Inner projections for two charged anyons with statistics parameter 1/5 in a trap

Two anyons in a plane gain the phase exp(iπα), α = 1/5, on exchange, and their wavefunction vanishes at contact. They have H = ½(p₁² + p₂² + r₁² + r₂²) + V in oscillator units, with V = 0.8/r at distance r. E is the lowest level with relative angular momentum α and an unexcited centre of mass.

Bounds are rounded outwards (lower ones down, upper ones up). Gaps come from the printed numbers.

Write the state as f(r) times the free r^(1/5) exp(−r²/4). On f, H = 11/5 + K + V, and means ⟨…⟩ have the weight r^(7/5) exp(−r²/2). Here Krᵏ = k rᵏ − k(k + 2/5) rᵏ⁻², so Kr = −(7/5)/r + r and Kr² = −24/5 + 2r². Its levels are 0, 2, 4, … ⟨Krᵏ⟩ = 0 and ⟨r⟩ = μ = √2 Γ(17/10)/Γ(6/5) ≈ 1.399535 give ⟨r⁻¹⟩ = (5/7)μ, ⟨r²⟩ = 12/5, ⟨r³⟩ = (17/5)μ, ⟨r⁴⟩ = 264/25 and ⟨r⁵⟩ = (459/25)μ.

Schwarz's inequality gives V ≥ |g⟩⟨g|/⟨g²/V⟩ for any g. Choosing g = (K − ε)f makes this weaker repulsion solvable: it lifts as many of K's levels above ε as the quadratic form G = ⟨fg⟩ + ⟨g²/V⟩ has negative directions. Try f = 1 + (4/7)r, with Kf = −(4/5)/r + (4/7)r and 1/V = r/0.8:
⟨f²⟩ = ⟨1 + (8/7)r + (16/49)r²⟩ = 1 + (8/7)μ + 192/245 = 437/245 + (8/7)μ
⟨f Kf⟩ = ⟨−(4/5)/r − 16/35 + (4/7)r + (16/49)r²⟩ = −(4/7)μ − 16/35 + (4/7)μ + 192/245 = 16/49
⟨rf²⟩ = ⟨r + (8/7)r² + (16/49)r³⟩ = μ + 96/35 + (272/245)μ = 96/35 + (517/245)μ
⟨rf Kf⟩ = ⟨−4/5 − (16/35)r + (4/7)r² + (16/49)r³⟩ = −4/5 − (16/35)μ + 48/35 + (272/245)μ = 4/7 + (32/49)μ
⟨r(Kf)²⟩ = ⟨(16/25)/r − (32/35)r + (16/49)r³⟩ = (16/35)μ − (32/35)μ + (272/245)μ = (32/49)μ.
So G ≈ 1.4690 − 7.0967ε + 7.1202ε², negative from 0.293 to 0.703. Hence E − 11/5 ≥ 0.703. This f has the exact cusp, so (K + V)f = 16/35 + (4/7)r, with mean 0.71122 and variance 0.00371. Temple's bound with the free level 2 is 0.708.

At ε = 0.709, one level must be lifted:
f = 1 + 0.53r − 0.023r²
g = −0.742/r − 0.5986 + 0.15423r − 0.029693r²
⟨fg⟩ ≈ ⟨−0.742/r − 0.99186 − 0.145962r + 0.0658167r² − 0.0192846r³ + 0.000682939r⁴⟩ ≈ −1.86448
⟨g²/V⟩ ≈ ⟨0.688205/r + 1.1104 + 0.161806r − 0.175725r² + 0.0741692r³ − 0.0114489r⁴ + 0.00110209r⁵⟩ ≈ 1.86344.
G ≈ −0.00104 < 0, so E − 11/5 ≥ 0.709. Bazley's projection on 1, 2, 4, 8 and 16 of K's eigenfunctions gives 0.571, 0.636, 0.669, 0.686 and 0.696.

Building f from the first n of 1, r, r², …, with Rayleigh–Ritz in the same, encloses E − 11/5. Gaps are relative to V's shift of this level, about 0.709.
n | lower | upper | gap | time
2 | 0.7074 | 0.7099 | 0.35% | 8 ms
3 | 0.70936 | 0.70949 | 0.018% | 8 ms
4 | 0.7094683 | 0.7094772 | 0.0013% | 10 ms
6 | 0.709476491 | 0.709476558 | 9.4×10⁻⁶% | 20 ms
So 2.909476491 ≤ E ≤ 2.909476558.